Spin conditions in density-matrix bounds: BeAl, (5e, 8o)

The bond length is set to 2.13 Å. H is the Coulomb Hamiltonian of 5 electrons in the 8 natural orbitals of a CASSCF/cc-pVDZ solution, averaged equally over ⁴A₂ and ²B₁, with 6 inner orbitals (4 a₁, 1 b₁, 1 b₂) kept full. This finite model is defined by its integrals in double precision, and its lower bounds say nothing about the continuum.

Orbitals (C2v labels; main atomic weights):
1 (a₁): σ; Al 3s 67%, Be 2s 25%
2 (a₁): mixed σ; Be 2s 41%, Al 3p 32%
3 (b₁): π; Al 3p 72%, Be 2p 27%
4 (b₂): π; Al 3p 70%, Be 2p 30%
5 (a₁): mixed σ; Al 3p 45%, Be 2p 29%
6 (b₁): π*; Be 2p 69%, Al 3p 27%
7 (b₂): π*; Be 2p 65%, Al 3p 30%
8 (a₁): σ*; Be 2p 41%, Al 3p 16%, non-valence 31%

The determinant Φ with occupations |21110000⟩ and unpaired spins up lies at −256.4151 hartree. E is H's lowest quartet eigenvalue, in millihartree (mEh) from there, and −E will be called the correlation energy. How much does each way of imposing the spin tighten the lower bound, and can the bounds order the quartet and the doublet of this H?

Energy bounds are rounded outwards (lower ones down, upper ones up). The gaps and percentages that follow come from the printed numbers.

⟨H⟩ is linear in the one- and two-electron density matrices (the moments), so its minimum under conditions that every state obeys is a lower bound, here certified in interval arithmetic. The minimizing moments are called the optimum. With annihilators a, occupations n = a†a and their total N, ⟨B†B⟩ ≥ 0 for any linear combination B of monomials aa (D), a†a† (Q) or a†a (G). For aaa (T1) or a†aa (T2), the three-electron terms cancel in ⟨B†B + BB†⟩ ≥ 0. T2′ is ⟨B†B + CC†⟩ ≥ 0, where C is of type a†aa and B adds single annihilators to it.

Full CI (144 ⁴A₂ functions) gives a state Ψ with the leading weights |21110000⟩ 0.896, |12100010⟩ 0.015, |12010100⟩ 0.013, |11111000⟩ 0.011, |10120010⟩ 0.0081, |20101010⟩ 0.0073 and occupations 1.904, 0.995, 0.975, 0.974, 0.050, 0.043, 0.046, 0.013. Ψ proves E ≤ −56.929 and is numerically exact, so a lower bound's gap to that is its own slack. The lowest doublet (²B₁, led by |22100000⟩ 0.836, |20102000⟩ 0.057) is at most −86.770 and the lowest sextet (⁶A₂, led by |11111000⟩ 0.949, |11101010⟩ 0.013) is at most 69.3.

With only ⟨X(N − 5)⟩ = 0, for X = 1 or a†a, every spin is admitted, so the doublet caps the bound at −86.770. ⟨X(S_z − 3/2)⟩ = 0 admits every S ≥ 3/2. ⟨S²⟩ = 15/4 on spin-averaged moments admits mixtures, such as 5/8 doublet and 3/8 sextet (5/8×3/4 + 3/8×35/4 = 15/4). Those trial states give 5/8×(−86.770) + 3/8×69.3 ≈ −28.2, which is above E, so this mixture does no harm. One can also fix ⟨S²⟩ together with any S_z of the quartet. In the top component, S_z = 3/2, which is Ψ's and has 4 ↑ and 1 ↓ electrons, ⟨S₋S₊⟩ = 15/4 − 3/2×5/2 = 0, so ⟨XS₊⟩ = 0 as well.

Lower bounds on E, with gaps over the correlation energy (– was not run):
imposed | moments | DQG | DQG+T1 | DQG+T1+T2′ | seconds | ⟨S²⟩ at DQG
no spin | 352 | −114.9 (102%) | −111.6 (96%) | −92.0 (62%) | 0.1/0.2/1.4 | 1.02
S², averaged | 352 | −82.7 (45%) | −76.59 (35%) | −63.93 (12%) | 0.1/0.2/1.3 | 3.75
S_z = 3/2 alone | 876 | −61.71 (8.4%) | −59.64 (4.8%) | – | 0.6/1.1 | 3.77
S², S_z = 1/2 | 876 | −80.1 (41%) | −75.39 (32%) | – | 0.5/0.9 | 3.75
S², S_z = 3/2, S₊ | 876 | −61.63 (8.3%) | −59.53 (4.6%) | −57.096 (0.29%) | 0.6/1.0/8.4 | 3.75

The top component closes 82% of the averaged DQG gap. In a true quartet, the projection theorem gives that component's n↑, n↓ = n/2 ± 2/5 ⟨s·S⟩ for an orbital with occupation n and spin s. At the DQG optima (uncertified):
orbital | n↑, n↓ in Ψ | top component | averaged n | averaged ⟨s·S⟩ | implied n↑, n↓
1 | 0.981, 0.923 | 0.979, 0.906 | 1.809 | 0.074 | 0.934, 0.875
2 | 0.955, 0.040 | 0.952, 0.048 | 1.079 | 1.062 | 0.964, 0.115
3 | 0.967, 0.008 | 0.939, 0.011 | 0.866 | 1.113 | 0.878, −0.012
4 | 0.966, 0.008 | 0.932, 0.012 | 0.836 | 1.083 | 0.851, −0.015
5 | 0.039, 0.010 | 0.099, 0.011 | 0.283 | 0.350 | 0.282, 0.002
6 | 0.041, 0.002 | 0.041, 0.003 | 0.052 | 0.034 | 0.040, 0.012
7 | 0.043, 0.003 | 0.044, 0.004 | 0.053 | 0.032 | 0.039, 0.014
8 | 0.009, 0.004 | 0.014, 0.005 | 0.023 | 0.002 | 0.012, 0.011
No quartet has n₃↓ = −0.012 or n₄↓ = −0.015.

With S_z = 3/2 alone, the DQG optimum breaks ⟨XS₊⟩ = 0 for X = a†₅↓a₅↑.
term of XS₊ | Ψ | that optimum
a†₁↑a†₅↓a₅↑a₁↓ | 0.000 | 0.001
a†₂↑a†₅↓a₅↑a₂↓ | −0.002 | −0.001
a†₃↑a†₅↓a₅↑a₃↓ | 0.000 | 0.001
a†₄↑a†₅↓a₅↑a₄↓ | 0.000 | 0.002
n₅↓ − n₅↑n₅↓ | 0.003 | 0.004
a†₅↓a†₆↑a₆↓a₅↑ | 0.000 | 0.000
a†₅↓a†₇↑a₇↓a₅↑ | 0.000 | 0.000
a†₅↓a†₈↑a₈↓a₅↑ | −0.001 | −0.001
sum | 0.000 | 0.006

Even in the top component, the DQG optimum violates T1, for example on orbitals 1 [σ], 4 [π] and 7 [π*]. For B = a₇↑a₄↑a₁↓ (braces are anticommutators), {B†, B} = n₁↓n₄↑n₇↑ + (1−n₁↓)(1−n₄↑)(1−n₇↑) = 1 − n₁↓ − n₄↑ − n₇↑ + n₁↓n₄↑ + n₁↓n₇↑ + n₄↑n₇↑ has the mean 0.001 in Ψ, but −0.008 in that optimum. Alone, this inequality gives E ≥ −61.56, closing 1.5% of the gap.

There too, the DQG optimum violates T2, for example on orbitals 4 [π] and 7 [π*]. For B = a†₄↓a₇↑a₄↑, {B†, B} = n₄↑(1−n₄↓)n₇↑ + (1−n₄↑)n₄↓(1−n₇↑) = n₄↓ − n₄↑n₄↓ + n₄↑n₇↑ − n₄↓n₇↑ has the mean 0.002 in Ψ, but −0.009 in that optimum. Alone, this inequality gives E ≥ −61.24, closing 8.3% of the gap.

With averaged moments, the DQG optimum violates T1, for example on orbitals 1 [σ], 3 [π] and 5 [mixed σ]. Take B₁ = a₅↓a₃↑a₁↑ and B₂ = a₅↑a₃↓a₁↑.
rounded mean of | averaged Ψ | DQG
{B₁†, B₁} = n₁↑n₃↑n₅↓ + (1−n₁↑)(1−n₃↑)(1−n₅↓) = 1 − n₁↑ − n₃↑ − n₅↓ + n₁↑n₃↑ + n₁↑n₅↓ + n₃↑n₅↓ | 0.025 | 0.026
{B₂†, B₂} = n₁↑n₃↓n₅↑ + (1−n₁↑)(1−n₃↓)(1−n₅↑) | 0.020 | 0.017
{B₁†, B₂} = [n₁↑ + (1−n₁↑)]a†₃↑a†₅↓a₅↑a₃↓ = a†₃↑a†₅↓a₅↑a₃↓ | 0.004 | 0.039
In the last column the cross term's size exceeds the Cauchy–Schwarz limit √(0.026×0.017) = 0.021. For B = B₁ − B₂, ⟨B†B + BB†⟩ = 0.026 + 0.017 − 2×0.039 = −0.035, against 0.037 in the averaged Ψ.

The doublet is bounded with averaged moments and ⟨S²⟩ = 3/4. With the top component's bounds and the two trial energies, that encloses its height above the quartet.
conditions | doublet ≥ | at least | at most
DQG | −114.1 | −114.1 − (−56.929) = −57.171 | −86.770 − (−61.63) = −25.140
DQG+T1 | −110.6 | −110.6 − (−56.929) = −53.671 | −86.770 − (−59.53) = −27.240
DQG+T1+T2′ | −90.51 | −90.51 − (−56.929) = −33.581 | −86.770 − (−57.096) = −29.674
DQG proves that the doublet is the lower of the two in these orbitals, and the last rung pins the splitting to a width of 3.907, or 13% of the trial energies' difference.